Order of two Bloch levels at k = (0, 1, 0) in a base-centred orthorhombic lattice with space group Ama2

A particle in the infinite continuum has H = −∇² + V, with

V = −2 C₁ + 4 C₂ − 3 C₃
C₁ = cos y cos z
C₂ = sin x sin y cos z
C₃ = sin x sin y sin z

The coordinates are the phases bᵢ·r of the conventional cell's reciprocal basis, so ∇² = ∂x² + 1.5∂y² + 2∂z², with energies in units of ħ²b₁²/2m. Reciprocal vectors G = (h, j, l) have integer entries with j + l even, and |G|² = h² + 1.5j² + 2l².

At Bloch vector k = (0, 1, 0), sector A is even under (x, y, z) → (−x + π, y, z) and (x + π, −y, z). Sector B is even under (−x + π, y, z), and odd under (−x, −y, z). Bound their lowest levels, E_A and E_B, and Δ = E_B − E_A.

Bounds are rounded outwards (lower ones down, upper ones up). Percentages and bounds on Δ come from the printed numbers.

Term by term V ≥ −(2×1 + 4×1 + 3×1) = −9, and subdividing the cell proves V ≥ v = −5.27.

Sector A has symmetrized waves of kinetic energy 1.5, 2, 2, …, of which nine are needed.

function | kinetic energy t | mean square
f₁ = cos y | 1.5 | 1/2
f₂ = cos z | 2 | 1/2
f₃ = sin x sin y | 2.5 | 1/4
f₄ = cos 2y cos z | 8 | 1/4
f₅ = sin x sin 2y cos z | 9 | 1/8
f₆ = sin x sin 2y sin z | 9 | 1/8
f₇ = cos y cos 2z | 9.5 | 1/4
f₈ = sin x sin y cos 2z | 10.5 | 1/8
f₉ = sin x sin y sin 2z | 10.5 | 1/8

C₁f₁ = (1/2) f₂ + (1/2) f₄
C₂f₁ = (1/2) f₅
C₃f₁ = (1/2) f₆
Vf₁ = −f₂ − f₄ + 2 f₅ − 1.5 f₆
C₁f₂ = (1/2) f₁ + (1/2) f₇
C₂f₂ = (1/2) f₃ + (1/2) f₈
C₃f₂ = (1/2) f₉
Vf₂ = −f₁ + 2 f₃ − f₇ + 2 f₈ − 1.5 f₉

So f₁ has energy θ = 1.5, and squared couplings (after normalization) w₂ = 1² = 1, w₄ = 1²/2 = 0.5, w₅ = 2²/4 = 1 and w₆ = 1.5²/4 = 0.5625. Orthogonal to f₁ and f₂, H ≥ t + v ≥ 2 − 5.27 = −3.27. So E = −3.28 is a lower bound if the Schur complement of H − E on f₁ and f₂ is nonnegative. Each other function lowers that by at most the product of its couplings over t + v − E, which leaves 1/2 × [[a, b], [b, c]], with
a = 4.78 − 0.5/6.01 − 1.5625/7.01 ≥ 4.473
c = 5.28 − 2/0.51 − 0.5/7.51 − 1.5625/8.51 ≥ 1.108
b = −1
As a > 0 and ac ≥ b², E_A ≥ −3.28. From above, f₁ + u f₂ has energy (1.5 − 2 u + 2 u²)/(1 + u²), and u = 0.78 gives E_A ≤ 0.72.

Sector B starts at t = 1.5, 2.5, 3, …, of which 13 are needed.

function | t | mean square
g₁ = sin y | 1.5 | 1/2
g₂ = sin x cos y | 2.5 | 1/4
g₃ = sin x sin z | 3 | 1/4
g₄ = sin x cos z | 3 | 1/4
g₅ = cos 2x sin y | 5.5 | 1/4
g₆ = sin 2y cos z | 8 | 1/4
g₇ = sin x cos 2y sin z | 9 | 1/8
g₈ = sin x cos 2y cos z | 9 | 1/8
g₉ = sin y sin 2z | 9.5 | 1/4
g₁₀ = sin y cos 2z | 9.5 | 1/4
g₁₁ = sin x cos y cos 2z | 10.5 | 1/8
g₁₂ = cos 2x sin y sin 2z | 13.5 | 1/8
g₁₃ = cos 2x sin y cos 2z | 13.5 | 1/8

C₁g₁ = (1/2) g₆
C₂g₁ = (1/2) g₄ − (1/2) g₈
C₃g₁ = (1/2) g₃ − (1/2) g₇
Vg₁ = −1.5 g₃ + 2 g₄ − g₆ + 1.5 g₇ − 2 g₈
C₁g₄ = (1/2) g₂ + (1/2) g₁₁
C₂g₄ = (1/4) g₁ − (1/4) g₅ + (1/4) g₁₀ − (1/4) g₁₃
C₃g₄ = (1/4) g₉ − (1/4) g₁₂
Vg₄ = g₁ − g₂ − g₅ − 0.75 g₉ + g₁₀ − g₁₁ + 0.75 g₁₂ − g₁₃

Here θ = 1.5, and w₃ = 1.5²/2 = 1.125, w₄ = 2²/2 = 2, w₆ = 1²/2 = 0.5, w₇ = 1.5²/4 = 0.5625 and w₈ = 2²/4 = 1. Keeping g₁ and g₄, with E = −2.99 below 2.5 − 5.27:
a = 4.49 − 1.125/0.72 − 0.5/5.72 − 1.5625/6.72 ≥ 2.607
c = 2.995 − 0.5/0.22 − 0.5/3.22 − 0.78125/7.22 − 0.25/8.22 − 0.390625/11.22 ≥ 0.393
b = 1
As a > 0 and ac ≥ b², E_B ≥ −2.99. From above, g₁ + u g₄ has energy (1.5 + 2 u + 1.5 u²)/(1 + 0.5 u²), and u = −0.85 gives E_B ≤ 0.65.

So far −3.71 ≤ Δ ≤ 3.93, which leaves the order open. Now let P project on a sector's n functions of least kinetic energy, listed above or not. Ritz's upper bound ignores the rest. Schur's lower bound keeps the couplings to them, but lowers V to −5.27 among them. Aronszajn's lowers W = V + 5.27 ≥ 0 to WP(PWP)⁻¹PW, and also bounds the second level, which Temple's inequality needs.

sector | n | Ritz (upper) | Schur | Aronszajn | Temple | (upper − best lower)/splitting | time
A | 1 | 1.50 | −3.49 | −3.29 | no bound | 8873% | 5 ms
A | 3 | 0.72 | −3.40 | −2.84 | no bound | 6595% | 4 ms
A | 7 | 0.06 | −0.49 | −0.40 | −4.56 | 852% | 5 ms
A | 16 | −0.203 | −0.262 | −0.255 | −0.587 | 96% | 6 ms
A | 36 | −0.2362 | −0.2386 | −0.2385 | −0.2725 | 4.3% | 7 ms
A | 81 | −0.2380892 | −0.2380971 | −0.2380969 | −0.2383398 | 0.014% | 15 ms
A | 179 | −0.23809627 | −0.23809629 | −0.23809630 | −0.23809652 | 3.7×10⁻⁵% | 51 ms
B | 1 | 1.50 | −3.02 | −2.78 | no bound | 7929% | 4 ms
B | 4 | 0.24 | −0.86 | −0.61 | −8.29 | 1575% | 4 ms
B | 9 | −0.04 | −0.32 | −0.27 | −0.92 | 426% | 5 ms
B | 21 | −0.174 | −0.188 | −0.187 | −0.264 | 24% | 5 ms
B | 47 | −0.18384 | −0.18417 | −0.18416 | −0.18795 | 0.59% | 9 ms
B | 104 | −0.1841130 | −0.1841149 | −0.1841149 | −0.1841550 | 0.0035% | 20 ms
B | 230 | −0.18411466 | −0.18411467 | −0.18411468 | −0.18411468 | 1.9×10⁻⁵% | 82 ms

Hence 0.05398160 ≤ Δ ≤ 0.05398163, and A is lower. Among all the levels at this k (uncertified), E_A is band 1 and E_B is band 2.

First-order perturbation theory gives Δ = 0, missing the splitting. Second order gives 1.5 − 1/0.5 − 0.5/6.5 − 1.5625/7.5 ≈ −0.7853 for A, which is provably too low, by about 1014% of |Δ|. For B it gives 1.5 − 3.125/1.5 − 0.5/6.5 − 1.5625/7.5 ≈ −0.8686, which is provably too low, by about 1268% of |Δ|.

Against E_B ≈ −0.184, at n = 9 the Ritz value, −0.045, is 0.139 too high and the Schur bound, −0.314, is 0.130 too low. The omitted part of the state has mean kinetic energy 11 and mean potential −0.8 (uncertified), where the bound assumes −5.27. Giving every omitted function the least of their kinetic energies, 9.5, makes the Schur bound −0.384, which multiplies its error by 1.5. Using the floor −9 instead makes the Schur bound −0.904, which multiplies its error by 5.5.